A nuclear rotor with two frozen quasiparticles at spin 17: bounds from sums of squares

A rigid core with rotational constants a_k = 5, 3, 2 carries a fixed angular momentum j = (11/2, 0, 13/2). Its energy is Σ a_k (S_k − j_k)², less the constant 235.75. On the 35 states of S = 17, with [S_x, S_y] = iS_z,
H = 5 S_x² + 3 S_y² + 2 S_z² − 55 S_x − 26 S_z.
Bound the lowest eigenvalue E.

Bounds are rounded outwards (lower ones down, upper ones up). Gaps and percentages come from the printed numbers, unless stated otherwise.

A coherent state along the unit vector n has ⟨S_x²⟩ = 280.5 n_x² + 8.5, so ⟨H⟩ = 1402.5 n_x² + 841.5 n_y² + 561 n_z² − 935 n_x − 442 n_z + 85. At n = (0.43, 0, √0.8151), E ≤ 0.50. At the unrounded minimum the curvatures of ⟨H⟩/S are 61.804 and 109.47, so harmonic fluctuations would lower its 0.493 by (√109.47 − √61.804)²/4, to −1.199 (uncertified). With m the projection on the unrounded best n, the states m = 16 and 15 lie 85.6 and 169 above m = 17, and |⟨17|H|15⟩| ≈ 17.1. Mixing m ≥ 15 gives E ≤ −1.232, m ≥ 13 gives E ≤ −1.290 and m ≥ 9 gives E ≤ −1.294.

Berezin–Lieb. H is an integral over coherent-state projectors, which resolve the identity, of a function found by S_x → 18 n_x and S_x² → 18·18.5 n_x² − 9. So E is at least that function's minimum on the sphere. The function is 1665 n_x² + 999 n_y² + 666 n_z² − 990 n_x − 468 n_z − 90. Adding −412.92 (n² − 1) and completing squares, E ≥ −90 + 412.92 − 495²/1252.08 − 234²/253.08 ≥ −89.14.

Real squares. Adding −1.18 times the Casimir S_x² + S_y² + S_z² = 306 gives H − 361.08 = 3.82 S_x² + 1.82 S_y² + 0.82 S_z² − 55 S_x − 26 S_z. Completing each square, E ≥ 361.08 − 27.5²/3.82 − 13²/0.82 ≥ −42.99. Equality would need the sharp values S_x ≈ 7.20, S_y = 0 and S_z ≈ 15.9, against ΔS_x ΔS_y ≥ |⟨S_z⟩|/2 ≈ 7.95.

Complex squares are positive too, and bring in the commutators:
A = 3.7652 S_x + 2.521 iS_y − 27.3785, A†A = 14.17673104 S_x² + 6.355441 S_y² − 206.1710564 S_x − 9.4920692 S_z + 749.58226225,
B = 0.7652 S_z − 0.243 iS_y − 11.7395, B†B = 0.059049 S_y² + 0.58553104 S_z² − 0.1859436 S_x − 17.9661308 S_z + 137.81586025.
With −1.2348 times the Casimir,
H − 377.8488 = 3.7652 S_x² + 1.7652 S_y² + 0.7652 S_z² − 55 S_x − 26 S_z = A†A/3.7652 + B†B/0.7652 + r S_y² − 27.3785²/3.7652 − 11.7395²/0.7652,
where r = 1.7652 − 2.521²/3.7652 − 0.243²/0.7652 ≈ 8.9×10⁻⁵ > 0. So E ≥ 377.8488 − 27.3785²/3.7652 − 11.7395²/0.7652 ≥ −1.338.

Diagonalization gives E ≤ −1.29406, which is about 1.79 below the best coherent state's 0.493. Gaps are shares of that 1.79. The ground state's unrounded moments give ⟨A†A/3.7652⟩ ≈ 0.0031, ⟨B†B/0.7652⟩ ≈ 0.039 and ⟨r S_y²⟩ ≈ 0.0010. The harmonic estimate is too high by 5.3%. The best sums of squares of polynomials of degree d in the spin give these bounds, beside the (uncertified) moments of their dual solutions. Each row has its own certificate, which isn't printed, so d = 1 can beat the rounded squares above.
d | operators | E ≥ | gap | ⟨S_x²⟩ | ⟨S_y²⟩ | ⟨S_z²⟩ | ⟨S_x⟩ | ⟨S_z⟩ | time
1 | 4 | −1.33620 | 2.4% | 58.01 | 11.46 | 236.53 | 7.27 | 15.34 | 30 ms
2 | 9 | −1.29407 | 0.00056% | 58.06 | 11.37 | 236.57 | 7.27 | 15.34 | 0.1 s
exact | – | −1.29407 | – | 58.06 | 11.37 | 236.57 | 7.27 | 15.34 | –

For other spins, with the linear terms multiplied by S/17, the energy, that scale and each method's gap are below. The row S = 17 uses the figures above, and the others unrounded ones.
S | E ≤ | scale | Berezin–Lieb | real squares | d = 1 | d = 2
4 | 10.96 | 0.395 | 5614% | 2426% | 9.7% | 0.015%
17/2 | 15.04 | 0.878 | 5115% | 2357% | 4.7% | ≤0.01%
17 | −1.29 | 1.79 | 4908% | 2329% | 2.4% | 0.00056%
34 | −128.29 | 3.60 | 4820% | 2323% | 1.2% | ≤0.01%
68 | −759.61 | 7.23 | 4773% | 2318% | 0.59% | ≤0.01%